Bazley's projection for a perturbed oscillator in three dimensions

(a) A particle in three dimensions has H = −∇² + V with V = V₀ + P, V₀ = r²/4 and P = 6r²/(r² + 1) (ħ²/2m = 1). E₀ is its lowest energy with angular momentum ℓ = 1. Bound E₀ from below using only matrix elements of 1/P.
(b) As in (a), with ℓ = 2.

Bounds are rounded outwards (lower ones down, upper ones up). Gaps and percentages come from the rounded numbers as printed.

(a) Writing ψ = rYf(r), with Y a spherical harmonic, makes f a radial function in 5 dimensions, with ∇²f = f″ + 4f′/r and weight r⁴.

With V₀ alone the levels are eₙ = (1/2)(4n + 5), so E₀ ≥ 5/2. As P > 0, Cauchy–Schwarz gives P ≥ Σ|φᵢ⟩(M⁻¹)ᵢⱼ⟨φⱼ| over the first few eigenfunctions, with Mᵢⱼ = (φᵢ, φⱼ/P). This leaves all other levels unmoved. Here 1/P = 1/6 + 1/(6r²). In units of ‖φ₀‖², integrals are averages over e^(−r²/2), with ⟨rⁿ⁺²⟩/⟨rⁿ⟩ = n + 5.

Start with φ₀ = e^(−r²/4):
  M₀₀ = ⟨1/(6r²) + 1/6⟩ = 1/18 + 1/6 = 2/9
The lowest level moves to 5/2 + 9/2 = 7, but e₁ = 9/2 stays put and caps the bound.

Add φ₁ = (1 − r²/5)e^(−r²/4), of energy 9/2 and squared norm 2/5:
  M₀₁ = ⟨1/(6r²) + 2/15 − r²/30⟩ = 1/18 + 2/15 − 1/6 = 1/45
  M₁₁ = ⟨1/(6r²) + 1/10 − 3r²/50 + r⁴/150⟩ = 1/18 + 1/10 − 3/10 + 7/30 = 4/45
On this span the operator is diag(e) + M⁻¹diag(‖φ‖²) = [[185/26, −6/13], [−15/13, 237/26]]. Its characteristic equation 52E² − 844E + 3345 = 0 has no root below 6.877, but e₂ = 13/2 stays put and caps the bound.

Add φ₂ = (1 − 2r²/5 + r⁴/35)e^(−r²/4), of energy 13/2 and squared norm 8/35:
  M₀₂ = ⟨1/(6r²) + 1/10 − 13r²/210 + r⁴/210⟩ = 1/18 + 1/10 − 13/42 + 1/6 = 4/315
  M₁₂ = ⟨1/(6r²) + 1/15 − 43r²/525 + 3r⁴/175 − r⁶/1050⟩ = 1/18 + 1/15 − 43/105 + 3/5 − 3/10 = 4/315
  M₂₂ = ⟨1/(6r²) + 1/30 − 17r²/175 + 17r⁴/525 − 9r⁶/2450 + r⁸/7350⟩ = 1/18 + 1/30 − 17/35 + 17/15 − 81/70 + 33/70 = 16/315
On this span the operator is diag(e) + M⁻¹diag(‖φ‖²) = [[415/58, −12/29, −6/29], [−30/29, 537/58, −18/29], [−105/116, −63/58, 325/29]]. Its characteristic equation 116E³ − 3204E² + 28873E − 84750 = 0 has no root below 6.869, which is under e₃ = 17/2 and so bounds E₀.

Upper bound. Take f = (1 + r²)φ with φ = e^(−r²/2), where the prefactor cancels the denominator of P. Averaging over the normalized φ², ⟨rⁿ⁺²⟩/⟨rⁿ⟩ = (n + 5)/2, so ⟨r²⟩ = 5/2, ⟨r⁴⟩ = 35/4 and ⟨r⁶⟩ = 315/8. Then
  norm = ⟨r⁴ + 2r² + 1⟩ = 35/4 + 5 + 1 = 59/4
  kinetic = ⟨r⁶ − 2r⁴ + r²⟩ = 315/8 − 35/2 + 5/2 = 195/8
  potential = ⟨r⁶/4 + 13r⁴/2 + 25r²/4⟩ = 315/32 + 455/8 + 125/8 = 2635/32
and E₀ ≤ (195/8 + 2635/32)/(59/4) = 3415/472 < 7.236.

So 6.869 ≤ E₀ ≤ 7.236, a gap of 8.2% of the shift that P causes (4.45). Numerically (uncertified) E₀ ≈ 6.9466. On the same scale the lower bounds 2.500, 4.500, 6.500 and 6.869 miss it by 100%, 55%, 10% and 1.7%, and the upper by 6.5%.

(b) Writing ψ = r²Yf(r), with Y a spherical harmonic, makes f a radial function in 7 dimensions, with ∇²f = f″ + 6f′/r and weight r⁶.

With V₀ alone the levels are eₙ = (1/2)(4n + 7), so E₀ ≥ 7/2. Here 1/P = 1/6 + 1/(6r²). In units of ‖φ₀‖², integrals are averages over e^(−r²/2), with ⟨rⁿ⁺²⟩/⟨rⁿ⟩ = n + 7.

Start with φ₀ = e^(−r²/4):
  M₀₀ = ⟨1/(6r²) + 1/6⟩ = 1/30 + 1/6 = 1/5
The lowest level moves to 7/2 + 5 = 17/2, but e₁ = 11/2 stays put and caps the bound.

Add φ₁ = (1 − r²/7)e^(−r²/4), of energy 11/2 and squared norm 2/7:
  M₀₁ = ⟨1/(6r²) + 1/7 − r²/42⟩ = 1/30 + 1/7 − 1/6 = 1/105
  M₁₁ = ⟨1/(6r²) + 5/42 − 13r²/294 + r⁴/294⟩ = 1/30 + 5/42 − 13/42 + 3/14 = 2/35
On this span the operator is diag(e) + M⁻¹diag(‖φ‖²) = [[427/50, −6/25], [−21/25, 527/50]]. Its characteristic equation 100E² − 1908E + 8981 = 0 has no root below 8.4438, but e₂ = 15/2 stays put and caps the bound.

Add φ₂ = (1 − 2r²/7 + r⁴/63)e^(−r²/4), of energy 15/2 and squared norm 8/63:
  M₀₂ = ⟨1/(6r²) + 5/42 − 17r²/378 + r⁴/378⟩ = 1/30 + 5/42 − 17/54 + 1/6 = 4/945
  M₁₂ = ⟨1/(6r²) + 2/21 − 82r²/1323 + 4r⁴/441 − r⁶/2646⟩ = 1/30 + 2/21 − 82/189 + 4/7 − 11/42 = 4/945
  M₂₂ = ⟨1/(6r²) + 1/14 − 101r²/1323 + 23r⁴/1323 − 5r⁶/3402 + r⁸/23814⟩ = 1/30 + 1/14 − 101/189 + 23/21 − 55/54 + 143/378 = 8/315
On this span the operator is diag(e) + M⁻¹diag(‖φ‖²) = [[325/38, −30/133, −12/133], [−15/19, 2819/266, −48/133], [−27/38, −108/133, 3345/266]]. Its characteristic equation 1064E³ − 33756E² + 352102E − 1206849 = 0 has no root below 8.437, which is under e₃ = 19/2 and so bounds E₀.

Upper bound. Take f = (1 + r²)φ with φ = e^(−r²/2), where the prefactor cancels the denominator of P. Averaging over the normalized φ², ⟨rⁿ⁺²⟩/⟨rⁿ⟩ = (n + 7)/2, so ⟨r²⟩ = 7/2, ⟨r⁴⟩ = 63/4 and ⟨r⁶⟩ = 693/8. Then
  norm = ⟨r⁴ + 2r² + 1⟩ = 63/4 + 7 + 1 = 95/4
  kinetic = ⟨r⁶ − 2r⁴ + r²⟩ = 693/8 − 63/2 + 7/2 = 469/8
  potential = ⟨r⁶/4 + 13r⁴/2 + 25r²/4⟩ = 693/32 + 819/8 + 175/8 = 4669/32
and E₀ ≤ (469/8 + 4669/32)/(95/4) = 1309/152 < 8.612.

So 8.437 ≤ E₀ ≤ 8.612, a gap of 3.5% of the shift that P causes (4.95). Numerically (uncertified) E₀ ≈ 8.4518. On the same scale the lower bounds 3.500, 5.500, 7.500 and 8.437 miss it by 100%, 60%, 19% and 0.30%, and the upper by 3.2%.